A two-dimensional donor in a lens-shaped cavity and an electric field

Hard parabolas keep an electron to r + z < 8 and r − z < 12, with H = −½∇² − 1/r − 0.05z, in effective atomic units. Enclose E, the lowest level that is odd in y, in the continuum (y, z) plane.

Bounds are rounded outwards (lower ones down, upper ones up), as are the least and greatest ratios before they are added. Gaps come from the printed numbers.

The cavity runs from z = −6 to 4, so the free atom gives E ≥ −2/9 − 0.2.

With ξ = r + z, η = r − z and ψ = y f(ξ)g(η), r(H − ε)ψ/ψ = α(ξ) + β(η) − 1, where
  αf = −ξf″ − 1.5f′ + (−0.0125ξ² − ½εξ)f,
  βg = −ηg″ − 1.5g′ + (0.0125η² − ½εη)g.
For positive f and g that vanish at the wall, min α + min β ≥ 1 proves E ≥ ε, and max α + max β ≤ 1 proves E ≤ ε, since (H − ε)ψ/ψ then has one sign (Barta). Put ξ = 8t in f and η = 12t in g, with derivatives in t from now on. When a quotient's numerator and denominator are expanded in t^j(1 − t)^(n − j), it is a weighted mean of the ratios of their coefficients.

At ε = −0.25:
  αf = −0.125t f″ − 0.1875f′ + (t − 0.8t²)f, and a finite α needs f″(1) = −(3/2)f′(1),
  f = (1 − t)(11 − 16t + 16t² − 9t³ + 2t⁴) = 11 − 27t + 32t² − 25t³ + 11t⁴ − 2t⁵,
  α = (5.0625 − 3.9375t − 6.925t² + 21.925t³ − 21.8t⁴ + 9.2t⁵ − 1.6t⁶)/(11 − 16t + 16t² − 9t³ + 2t⁴),
  with ratios 5.0625/11 ≈ 0.460, 26.4375/50 ≈ 0.529, 49.325/101 ≈ 0.488, 56.1/115 ≈ 0.488, 38.9875/76 ≈ 0.513, 14.3625/27 ≈ 0.532, 1.925/4 ≈ 0.481.
  βg = −(1/12)t g″ − 0.125g′ + (1.5t + 1.8t²)g, and a finite β needs g″(1) = −(3/2)g′(1),
  g = (1 − t)(99 − 338t + 502t² − 392t³ + 158t⁴ − 25t⁵) = 99 − 437t + 840t² − 894t³ + 550t⁴ − 183t⁵ + 25t⁶,
  β = (54.625 − 146.875t + 158.075t² − 193.525t³ + 396.85t⁴ − 468.6t⁵ + 246.9t⁶ − 45t⁷)/(99 − 338t + 502t² − 392t³ + 158t⁴ − 25t⁵),
  with ratios 54.625/99 ≈ 0.552, 235.5/355 ≈ 0.663, 423.95/553 ≈ 0.767, 305.6/513 ≈ 0.596, 177.875/315 ≈ 0.565, 85.55/126 ≈ 0.679, 17.65/31 ≈ 0.569, 2.45/4 ≈ 0.613.
Since 0.46 + 0.55 > 1, E ≥ −0.25.

At ε = −0.15:
  αf = −0.125t f″ − 0.1875f′ + (0.6t − 0.8t²)f,
  f = (1 − t)(8 − 7t + 6t² − 4t³ + t⁴) = 8 − 15t + 13t² − 10t³ + 5t⁴ − t⁵,
  α = (2.8125 − 0.5125t − 2.7875t² + 5.7625t³ − 7.2t⁴ + 3.8t⁵ − 0.8t⁶)/(8 − 7t + 6t² − 4t³ + t⁴),
  with ratios 2.8125/8 ≈ 0.3516, 16.3625/41 ≈ 0.3991, 36.8375/91 ≈ 0.4048, 45.7375/110 ≈ 0.4158, 30.425/75 ≈ 0.4057, 9.85/27 ≈ 0.3648, 1.075/4 ≈ 0.2688.
  24βg = −2t g″ − 3g′ + (21.6t + 43.2t²)g,
  g = (1 − t)(66 − 201t + 268t² − 186t³ + 65t⁴ − 8t⁵) = 66 − 267t + 469t² − 454t³ + 251t⁴ − 73t⁵ + 8t⁶,
  β = (801 − 2463.4t + 4154.6t² − 6285.4t³ + 8184t⁴ − 6631.2t⁵ + 2635.2t⁶ − 345.6t⁷)/[24(66 − 201t + 268t² − 186t³ + 65t⁴ − 8t⁵)],
  with ratios 801/1584 ≈ 0.5057, 3143.6/6264 ≈ 0.5019, 6195.2/10752 ≈ 0.5762, 5571.6/10776 ≈ 0.5170, 3355.4/6984 ≈ 0.4804, 1624.4/2928 ≈ 0.5548, 382.8/744 ≈ 0.5145, 49.2/96 ≈ 0.5125.
Since 0.416 + 0.577 < 1, E ≤ −0.15.

Polynomials fitted to flatten α and β do better, and are checked exactly. Numerical solutions guide the fits and each ε. The ranges are taken at ε ≈ E, and gaps are relative to the free level's binding 2/9. Degrees 2, 3 and 4 gave no enclosure.
degree | range of α | range of β | lower | upper | relative gap | seconds
6 | 0.0026 | 0.014 | −0.2053 | −0.1959 | 0.042 | 0.2
8 | 5.1e-5 | 8.1e-4 | −0.20040 | −0.19995 | 0.0020 | 0.2
11 | 8.3e-8 | 1.3e-6 | −0.20020557 | −0.20020485 | 3.2e-6 | 0.2
15 | 6.3e-12 | 8.4e-10 | −0.20020520499 | −0.20020520453 | 2.1e-9 | 0.3
α and β approach the separation constants 0.4405 and 0.5595 (uncertified).

Varying the limit on r + z:
limit on r + z | lower | upper
5.6 | −0.13453 | −0.13452
7.2 | −0.18463 | −0.18462
8 | −0.20021 | −0.20020
11.2 | −0.23615 | −0.23614